Thermal correlation of the spin-½ XYZ model on the dual bow-tie lattice with two types of bond at T = 25

The infinite dual bow-tie lattice has sites A, B and C in each cell (x,y). With a bare letter meaning cell 0, the bonds of type 1 are the translates of A–B, A–B(1,0), B–C and B–C(−1,0); those of type 2 are the translates of A–C(0,−1). Each site has Pauli matrices X, Y, Z, and H is the sum of XᵢXⱼ + 2 YᵢYⱼ + 3 ZᵢZⱼ over bonds of type 1 and 2 XᵢXⱼ + 4 YᵢYⱼ + 6 ZᵢZⱼ over bonds of type 2. Bound ⟨Z₁Z₂⟩, where spin 1 is on A and spin 2 is on C(0,−1), in any equilibrium state at temperature T = 25 that has all of H's symmetries.

Bounds are rounded outwards (lower ones down, upper ones up), unless marked "about". Gaps come from the printed numbers.

In equilibrium no local operator a can lower the free energy, which gives the energy–entropy balance ⟨a†[H,a]⟩/T ≥ ⟨a†a⟩ ln(⟨a†a⟩/⟨aa†⟩). The right side is convex, and so at least its tangent (1 + t)⟨a†a⟩ − c⟨aa†⟩ whenever c ≥ eᵗ.

Number the nearby sites 3 = B, 4 = B(1,0), 5 = B(0,−1), 6 = B(1,−1). Then [H, X₁] = −4iZ₁Y₃ + 6iY₁Z₃ − 4iZ₁Y₄ + 6iY₁Z₄ − 8iZ₁Y₂ + 12iY₁Z₂ and [H, Z₁] = −2iY₁X₃ + 4iX₁Y₃ − 2iY₁X₄ + 4iX₁Y₄ − 4iY₁X₂ + 8iX₁Y₂, and so on. Symmetry, with complex conjugation, reduces the averages needed below to m₁ = ⟨Z₁Z₂⟩, m₂ = ⟨X₁X₂⟩, m₃ = ⟨Y₁Y₂⟩, m₄ = ⟨Y₁Y₃⟩, m₅ = ⟨Z₁Z₃⟩, m₆ = ⟨Y₂Y₃⟩, m₇ = ⟨Z₂Z₃⟩, m₈ = ⟨X₁X₃⟩ and m₉ = ⟨X₂X₃⟩. Each inequality is scaled to whole numbers.

For a lower bound:
a = X₂ + X₁ + iY₁Z₂ + iZ₁Y₂ has ⟨a†a⟩ = 4 − 4m₁ + 4m₂ + 4m₃, ⟨aa†⟩ = 4 + 4m₁ + 4m₂ − 4m₃ and ⟨a†[H,a]⟩ = 16 − 16m₁ + 16m₂ + 16m₃ − 32m₄ − 48m₅ − 32m₆ + 48m₇ − 16m₈ − 16m₉, and with t = 1, c = 11/4 gives 91 + 459m₁ + 91m₂ − 459m₃ − 32m₄ − 48m₅ − 32m₆ + 48m₇ − 16m₈ − 16m₉ ≥ 0.
a = X₂ − X₁ − iY₁Z₂ + iZ₁Y₂ has ⟨a†a⟩ = 4 − 4m₁ − 4m₂ − 4m₃, ⟨aa†⟩ = 4 + 4m₁ − 4m₂ + 4m₃ and ⟨a†[H,a]⟩ = 80 − 80m₁ − 80m₂ − 80m₃ − 32m₄ − 48m₅ + 32m₆ + 48m₇ − 16m₈ + 16m₉, and with t = 3/2, c = 9/2 gives 70 + 155m₁ − 70m₂ + 155m₃ − 8m₄ − 12m₅ + 8m₆ + 12m₇ − 4m₈ + 4m₉ ≥ 0.
a = −iY₂ + X₁Z₂ + iY₁ − Z₁X₂ has ⟨a†a⟩ = 4 − 4m₁ − 4m₂ − 4m₃, ⟨aa†⟩ = 4 + 4m₁ + 4m₂ − 4m₃ and ⟨a†[H,a]⟩ = 64 − 64m₁ − 64m₂ − 64m₃ − 32m₄ − 48m₅ + 32m₆ + 48m₇ − 16m₈ + 16m₉, and with t = 3/2, c = 9/2 gives 66 + 159m₁ + 159m₂ − 66m₃ − 8m₄ − 12m₅ + 8m₆ + 12m₇ − 4m₈ + 4m₉ ≥ 0.
The positive operator (1 − Z₂Z₃)(1 + Z₁Z₃) gives 1 − m₁ + m₅ − m₇ ≥ 0.
Added with weights 6, 20, 5, 577, these make 2853 + 6072m₁ − 59m₂ + 16m₃ − 392m₄ − 11m₅ + 8m₆ + 11m₇ − 196m₈ + 4m₉ ≥ 0. As no m exceeds 1 in size, m₁ ≥ −1775/3036, about −0.585.

For an upper bound:
a = X₂ − X₁ + iY₁Z₂ − iZ₁Y₂ has ⟨a†a⟩ = 4 + 4m₁ − 4m₂ + 4m₃, ⟨aa†⟩ = 4 − 4m₁ − 4m₂ − 4m₃ and ⟨a†[H,a]⟩ = −80 − 80m₁ + 80m₂ − 80m₃ − 32m₄ − 48m₅ − 32m₆ − 48m₇ − 16m₈ + 16m₉, and with t = 1/8, c = 17/15 gives −475 − 1835m₁ + 475m₂ − 1835m₃ − 192m₄ − 288m₅ − 192m₆ − 288m₇ − 96m₈ + 96m₉ ≥ 0.
a = −iY₂ − X₁Z₂ + iY₁ + Z₁X₂ has ⟨a†a⟩ = 4 + 4m₁ + 4m₂ − 4m₃, ⟨aa†⟩ = 4 − 4m₁ − 4m₂ − 4m₃ and ⟨a†[H,a]⟩ = −64 − 64m₁ − 64m₂ + 64m₃ − 32m₄ − 48m₅ + 32m₆ − 48m₇ − 16m₈ − 16m₉, and with t = 1/4, c = 9/7 gives −423 − 2223m₁ − 2223m₂ + 423m₃ − 224m₄ − 336m₅ + 224m₆ − 336m₇ − 112m₈ − 112m₉ ≥ 0.
a = −iY₂ + X₁Z₂ − iY₁ + Z₁X₂ has ⟨a†a⟩ = 4 + 4m₁ − 4m₂ + 4m₃, ⟨aa†⟩ = 4 − 4m₁ + 4m₂ + 4m₃ and ⟨a†[H,a]⟩ = −32 − 32m₁ + 32m₂ − 32m₃ − 32m₄ − 48m₅ − 32m₆ − 48m₇ − 16m₈ + 16m₉, and with t = 1/2, c = 5/3 gives −23 − 523m₁ + 523m₂ − 23m₃ − 48m₄ − 72m₅ − 48m₆ − 72m₇ − 24m₈ + 24m₉ ≥ 0.
The positive operator (1 + Z₂Z₃)(1 + Z₁Z₃) gives 1 + m₁ + m₅ + m₇ ≥ 0.
Added with weights 2, 11, 44, 7307, these make 692 − 43828m₁ − 491m₂ − 29m₃ − 4960m₄ − 133m₅ − 32m₆ − 133m₇ − 2480m₈ + 16m₉ ≥ 0. As no m exceeds 1 in size, m₁ ≤ 4483/21914, about 0.205.

Imposing this for every a on k connected sites, at 12 equally spaced t up to ±0.6875, with stationarity and positive density matrices on k + 1 sites, is a semidefinite program. Gaps are relative to the size of a 14-site cluster's uncertified −0.24.
k | shapes of k sites | unknown averages | m₁ ≥ | m₁ ≤ | gap | time
1 | 2 | 6 | −1.000 | 1.000 | 833% | 0.2 s
2 | 2 | 21 | −0.403 | −0.077 | 136% | 0.3 s
3 | 5 | 222 | −0.323 | −0.157 | 69% | 11 s

At k = 3, the range is [−1.000, 1.000] without the balance inequalities, [−0.986, −0.139] with only the negative t, [−0.324, −0.139] with only the positive t, and [−0.337, −0.156] with four t up to ±0.5625. Leaving out stationarity changes neither end by as much as 0.001. At other temperatures, with the t spaced to suit, it is [−0.065, −0.057] at T = 100, [−0.138, −0.105] at T = 50, [−0.756, −0.127] at T = 25/2 and [−0.993, −0.001] at T = 25/4.